A donor in an oblate valley

The masses along x, y and z are 1, 1 and 0.5. In effective atomic units H = ½p_x² + ½p_y² + p_z² − 1/r. Enclose E, the second level with L_z = m = 0 and odd parity under z → −z, in the 3D continuum.

Bounds are rounded outwards (lower ones down, upper ones up). Gaps and percentages come from the printed numbers.

Lowering every inverse mass to 1 leaves a Coulomb level with n = 3, so E ≥ −1/(2·1·3²) ≥ −0.05556.

To prove E ≥ ε, show that H − ε has at most one negative eigenvalue. For a share t of the kinetic energy, write H − ε = [t(p² + λ²)/2 − 1/r] + W. The bracket is diagonal in the Sturmians, which are Coulomb functions with the common exponent λ and ⟨1/r⟩ = 1. Its entries are tλn − 1, with n = radial nodes + ℓ + 1, so only the first few are negative. W is a sum of squares ‖Xψ‖². Projecting each Xψ on a few Sturmians can only lower it, and leaves a finite matrix (Bazley–Fox).

Take t = 1, λ = 0.28 and ε = −0.03921, so that W = 0.5p_z² + 0.00001. Drop the last term, which is positive. Let c₁ to c₉ be ψ's coefficients on (nℓ) = 2p, 3p, 4p, 4f, 5p, 5f, 6p, 6f, 6h. The bracket is nonnegative on all others, and on these it gives
  −0.44c₁² − 0.16c₂² + 0.12c₃² + 0.12c₄² + 0.4c₅² + 0.4c₆² + 0.68c₇² + 0.68c₈² + 0.68c₉².
Projected on n ≤ 5, the term in p_z² adds
  0.1667(c₁ + (12/25)c₂ − (2√10/125)c₃ − 0.6072c₄ − (√5/25)c₅ − (3√5/25)c₆ − (√35/125)c₇ − (9√10/250)c₈)²
  + 0.2016(c₂ + (7√10/40)c₃ + (√10/60)c₄ − (√5/12)c₅ − (√5/4)c₆ − (√35/60)c₇ − (3√10/40)c₈)²
  + 0.2205(c₃ + (2/21)c₄ + (√2/3)c₅ + (√2/21)c₆ − (√14/21)c₇ − (3/7)c₈)²
  + 0.2080(c₄ + (5√2/52)c₆ − (4/39)c₈ − (5√35/39)c₉)²
  + 0.1960(c₅ + (1/7)c₆ + (2√7/7)c₇ + (3√2/14)c₈)²
  + 0.09615(c₆ + (√2/3)c₈ + (2√70/75)c₉)²
  + 0.07000(c₇)²
  + 0.07000(c₈)²
  + 0.07000(c₉)².
The sum has the diagonal −0.273, 0.0800, 0.403, 0.392, 0.653, 0.580, 0.871, 0.846, 0.874. Eliminating c₉ down to c₁ gives the pivots 0.874, 0.845, 0.866, 0.572, 0.627, 0.358, 0.364, 0.017, −0.527. With only one negative pivot, E ≥ −0.03921.

Now every square is projected on n ≤ N + 1 and ℓ ≤ max ℓ + 1. The upper bound is Rayleigh–Ritz's on n ≤ N, with its own λ, and both are checked in interval arithmetic.
N | max ℓ | functions | λ | t | lower | upper | gap/binding | seconds, given λ
3 | 2 | 2 | 0.25 | 0.99997 | −0.0382 | −0.0346 | 0.098 | 0.02
4 | 3 | 4 | 0.25 | 0.99997 | −0.03743 | −0.0352 | 0.061 | 0.02
6 | 5 | 9 | 0.3 | 0.81 | −0.03674 | −0.03646 | 0.0077 | 0.02
8 | 7 | 16 | 0.4 | 0.45 | −0.036617 | −0.036568 | 0.0013 | 0.02
11 | 10 | 30 | 0.4 | 0.45 | −0.0365854 | −0.03658093 | 1.2e-4 | 0.02
15 | 11 | 54 | 0.5 | 0.29 | −0.03658205 | −0.036581601 | 1.2e-5 | 0.03
21 | 13 | 98 | 0.6 | 0.2 | −0.036581706 | −0.0365816659 | 1.1e-6 | 0.03
29 | 16 | 168 | 0.8 | 0.11 | −0.0365816745 | −0.0365816693 | 1.4e-7 | 0.06
The binding energy obeys 0.0365816693 ≤ −E ≤ 0.0365816745, and relative gaps use its lower end. The earlier lower bounds fall short of the best upper one by 52% (heaviest mass) and 7.2% (the worked projection).

At N = 15 and ε = −0.03658205, W = 0.355(p_x² + p_y²) + 0.855p_z² + 0.00033205. Without the term in p_x² + p_y², the bound is −0.059; without p_z², the bound is −0.116.

Keeping only the lowest angular momenta, at N = 15 and the same λ, with t searched afresh:
max ℓ | its weight in ψ at N = 29 (uncertified) | lower | upper
1 | 0.9644 | −0.0418 | −0.0347
3 | 0.0339 | −0.03679 | −0.03644
5 | 0.0016 | −0.0365882 | −0.0365751
7 | 5.8e-5 | −0.03658223 | −0.03658137
9 | 1.8e-6 | −0.03658205 | −0.036581594

The best Ritz function's moments (uncertified) are ⟨1/r⟩ ≈ 0.0732, ⟨x² + y²⟩ ≈ 152, ⟨z²⟩ ≈ 257, ⟨p_x² + p_y²⟩ ≈ 0.0289 and ⟨p_z²⟩ ≈ 0.0221.

Other levels, bounded the same way:
sector | level | lower | upper | level − E ≥ | ≤
m = 0, even in z | 1 | −0.390903 | −0.390879 | −0.354322 | −0.354297
m = 1, even in z | 1 | −0.107280 | −0.107279 | −0.070699 | −0.070697
m = 1, odd in z | 1 | −0.040325 | −0.040323 | −0.003744 | −0.003741
m = 0, odd in z | 1 | −0.080815 | −0.080808 | −0.044234 | −0.044226

Varying the mass along z:
mass along z | binding at least | at most
0.15 | 0.017454 | 0.017455
0.35 | 0.029466 | 0.029468
0.5 | 0.036581 | 0.036582
0.7 | 0.044824 | 0.044827